A four-state model of the C1–Br7 spin correlation in bromobenzene, bounded by hand

Bromobenzene, C₆H₅Br, is the planar ring C(Br)–CH–CH–CH–CH–CH, numbered 1 to 6 in that order, with Br7 on C1. The ring atoms lie on a circle in the yz plane, with z pointing from its centre to C1 and numbers increasing from +z towards +y, and outside bonds are radial. Its bonds, and their symmetric copies, are C1–C2 = 1.40, C2–C3 = 1.40, C3–C4 = 1.40, C1–Br7 = 1.91 and C–H = 1.09 Å. Take the Coulomb Hamiltonian Ĥ of 8 π electrons (68 more are frozen) in 7 orbitals: π₁² π₂² π₃² π₄² of Hartree–Fock (RHF) in cc-pVDZ, and the 3 virtual π combinations closest to the STO-3G space. A is the C1–Br7 spin correlation, the scalar product of the π spins on the two atoms. Atomic orbitals are the valence STO-3G functions, projected on the active orbitals and Löwdin-orthogonalized.

Keep only the RHF determinant Φ and the normalized parts π₃² → π₆² of ĤΦ, π₂ → π₅ of AΦ and π₃ π₄ → π₅ π₆ of ĤΦ. In that order, rounding defines a finite model. With rows separated by semicolons, the energy above Φ's, in 0.01 Eh, is
H = [0, 8, 0, 9; 8, 66, 0, 0; 0, 0, 48, 1; 9, 0, 1, 75],
and A = −0.011 + 0.001B, with
B = [0, 0, 40, 0; 0, 0, 0, 0; 40, 0, −135, 0; 0, 0, 0, −26].
Enclose ⟨B⟩ in the lowest eigenvector ψ of H, whose eigenvalue is E₀. Bounds are rounded outwards.

The bounds on s² and 2sΔ, and the second proof's energy U, are rounded up before they are used. Widths and the percentage come from the printed numbers.

Without its first row and column, H has Gershgorin discs that start at 66, 48 − 1 = 47 and 75 − 1 = 74. By interlacing, its second eigenvalue is at least β = 47. The discs of B give −175 ≤ B ≤ 40. A trial vector with mean energy U and variance σ² is within an angle of ψ whose sine s obeys s² ≤ σ²/(σ² + (β − U)²). If B has mean b and variance Δ² in it, splitting ψ along and across it gives b − 2sΔ − s²(b + 175) ≤ ⟨B⟩ ≤ b + 2sΔ + s²(40 − b).

Φ itself has U = b = 0, σ² = 8² + 9² = 145 and Δ² = 40² = 1600. So s² ≤ 145/(145 + 47²) ≈ 0.0616, 2sΔ ≤ 19.9, and ⟨B⟩ lies in [−31, 23].

First-order perturbation theory gives (1, −8/66, 0/48, −9/75), and 20 times that rounds to v = (20, −2, 0, −2). Then v·v = 408, Hv = (−34, 28, −2, 30) and Bv = (0, 0, 800, 52), so U = −796/408 ≈ −1.95098, σ² = 2844/408 − U² ≈ 3.1643, b = −104/408 ≈ −0.255 and Δ² = 642704/408 − b² ≈ 1575. So s² ≤ 3.1643/(3.1643 + 48.951²) ≈ 0.00132, 2sΔ ≤ 2.89, and ⟨B⟩ lies in [−3.4, 2.7].

Correcting each entry but the first by its residual over H_ii − U gives (20, −2 − 24.1/68, 2/50, −2 − 26.1/77), and 5 times that rounds to v = (100, −12, 0, −12). Then v·v = 10288, Hv = (−204, 8, −12, 0) and Bv = (0, 0, 4000, 312), so U = −20496/10288 ≈ −1.9922240, σ² = 41824/10288 − U² ≈ 0.096363, b = −3744/10288 ≈ −0.364 and Δ² = 16097344/10288 − b² ≈ 1565. So s² ≤ 0.096363/(0.096363 + 48.992²) ≈ 4.02×10⁻⁵, 2sΔ ≤ 0.502, and ⟨B⟩ lies in [−0.9, 0.2].

A second proof needs no gap. If H + λB − L is positive, its mean in ψ gives λ⟨B⟩ ≥ L − E₀ ≥ L − U, with U = −1.9922 from the last v. Each L is just under the lowest eigenvalue of H + λB, found numerically, at the best of 12 round λ of each sign. For λ = 0.005 and L = −1.9953 that matrix is [1.9953, 8, 0.2, 9; 8, 67.9953, 0, 0; 0.2, 0, 49.3203, 1; 9, 0, 1, 76.8653]. Eliminating from the last row up, exactly but shown rounded, leaves [0.94151, 8, 0.08291; 8, 67.9953, 0; 0.08291, 0, 49.30729], then [0.94137, 8; 8, 67.9953], and finally 0.94137 − 8²/67.9953 ≈ 0.0001. All pivots are positive, so ⟨B⟩ ≥ (−1.9953 + 1.9922)/0.005 = −0.62.

For λ = −0.01 and L = −1.995 that matrix is [1.995, 8, −0.4, 9; 8, 67.995, 0, 0; −0.4, 0, 51.345, 1; 9, 0, 1, 77.255]. Eliminating from the last row up, exactly but shown rounded, leaves [0.94652, 8, −0.5165; 8, 67.995, 0; −0.5165, 0, 51.33206], then [0.94133, 8; 8, 67.995], and finally 0.94133 − 8²/67.995 ≈ 8×10⁻⁵. All pivots are positive, so ⟨B⟩ ≤ (−1.995 + 1.9922)/(−0.01) = 0.28.

The second proof's interval is 1.2 times narrower than the first proof's best. Together they put ⟨B⟩ in [−0.62, 0.2], and this model's ⟨A⟩ in [−0.01162, −0.0108]. Diagonalization (uncertified) gives E₀ = −1.9936, a second eigenvalue of 48.0 against β = 47, and ⟨B⟩ = −0.165, of whose size the width is 497%. With all ¹A₁ states of these orbitals, ⟨A⟩ would be −0.0091; the bounds cover neither the truncation nor the rounding.